Band bottom of a body-centred tetragonal array of quantum dots with space group I4₁/amd

A particle in the infinite continuum has H = −∇²/(4π²) + V. The cell is spanned by perpendicular vectors of lengths 1, 1 and 0.8, with the extra translation (1/2, 1/2, 1/2). With centres in fractional coordinates, V = −4 in balls of radius 0.13 centred at (0, 0, 1/2), (0, 1/2, 1/2), (1/4, 1/4, 1/4) and (1/4, 3/4, 3/4); V = −2 in balls of radius 0.06 centred at (0, 0, 0), (0, 1/2, 0), (1/4, 1/4, 3/4) and (1/4, 3/4, 1/4); and V = 0 elsewhere. Bound its least energy E₀.

Bounds are rounded outwards (lower ones down, upper ones up), and each term in a sum's upper bound is rounded up. Percentage widths come from the printed numbers.

The balls fill f = 8×(4π/3)×0.13³/0.8 ≈ 0.092028 and 8×(4π/3)×0.06³/0.8 ≈ 0.009048 of the cell. So ⟨V⟩ ≈ −0.38621, its variance is σ² ≈ 1.359, and −4 ≤ E₀ ≤ −0.386. Wave vectors are listed in the reciprocal basis, so exp(2πi G·r) is periodic for integers G = (h, j, l) with h + j + l even, and |G|² = h² + j² + 1.5625l². The ground state is periodic, and every wave but the constant has kinetic energy t = |G|² ≥ 2. Temple's bound fails, since 2 − 4 doesn't exceed ⟨V⟩. Capping all those t at 2 lowers H to 2 + V minus 2 times the projector on the constant. So E is a lower bound if 2 + V − E is positive, with harmonic mean at least 2. At E = −2.32 that mean is 1/(0.092028/0.32 + 0.009048/2.32 + 0.898924/4.32) ≈ 2.0017.

The Fourier coefficients are V(G) = Σ V f F S, where F = 3(sin x − x cos x)/x³ at x = 2π|G| × radius, and S is the mean of exp(−2πi G·r) over the centres. Let w sum |V(G)|² over a set of equivalent G, so that by Parseval the w total σ². Among the first shells, it vanishes for (1, 1, 0), (2, 0, 0), (0, 0, 2), (1, 1, 2) and (3, 1, 0). Off the constant, H ≥ t − 4, so by the Schur complement any E below −2 with Σ w/(t − 4 − E) ≤ ⟨V⟩ − E is a lower bound. Try E = −2.001, with F and w calculated from unrounded values:

G | count | t | x | F | S | w | w/(t − 1.999) ≤
(1, 0, 1) | 8 | 2.5625 | 1.31, 0.60 | 0.839, 0.964 | −0.5, 0.5 | 0.16989 | 0.3015
(2, 1, 1) | 16 | 6.5625 | 2.09, 0.97 | 0.625, 0.910 | 0.5, −0.5 | 0.1827 | 0.0401
(2, 2, 0) | 4 | 8 | 2.31, 1.07 | 0.559, 0.891 | 1, 1 | 0.1966 | 0.0328

The remaining 0.810, or 60% of σ², has t ≥ 10.25 and adds at most 0.0982. The total, 0.4726, is under ⟨V⟩ − E ≥ 1.6147, so E₀ ≥ −2.001, which beats −2.32.

Now keep all waves below t = Λ, and write [g] for a function's matrix in them. Schur's bound subtracts ([V²] − [V]²)/(Λ − 4 − E) from [V]. Capping the kinetic energy at Λ replaces [V] by [1/(Λ + V − E)]⁻¹ − Λ + E, since a positive g is at least [1/g]⁻¹. Either way, E is a lower bound if t plus that matrix has no eigenvalue below E.

waves | Λ | Ritz (upper) | Schur | capped | width/(⟨V⟩ − E₀) | time
1 | 2 | −0.38 | −2.62 | −2.32 | 781% | 7 ms
17 | 6.25 | −0.45 | −1.02 | −0.90 | 181% | 7 ms
47 | 10 | −0.53 | −0.78 | −0.73 | 80% | 11 ms
167 | 22.25 | −0.627 | −0.663 | −0.660 | 13% | 51 ms
369 | 38.6 | −0.630 | −0.648 | −0.647 | 6.8% | 0.2 s
995 | 72 | −0.6347 | −0.6402 | −0.6401 | 2.2% | 3.3 s

So −0.6401 ≤ E₀ ≤ −0.6347. The table's percentages take ⟨V⟩ − E₀ as 0.24849. From 167 waves on, the width falls about as Λ^−1.5. The Ritz state has kinetic energy 0.36, and 25% and 0.49% of its weight in the two sets of balls, which fill 9.2% and 0.90%.

Second-order perturbation theory has Σw/t ≈ 0.0663 + 0.0278 + 0.0246, plus at most 0.0791. Its energy, in [−0.585, −0.504], is provably too high.

At other strengths:

V scaled by | ⟨V⟩ | capped, one wave | E₀ from 369 waves
−1 | 0.386 | 0.134 | [0.2681, 0.2736]
0.25 | −0.097 | −0.164 | [−0.1082, −0.1075]
1 | −0.386 | −2.320 | [−0.647, −0.630]
4 | −1.545 | −14.208 | [−8.11, −7.79]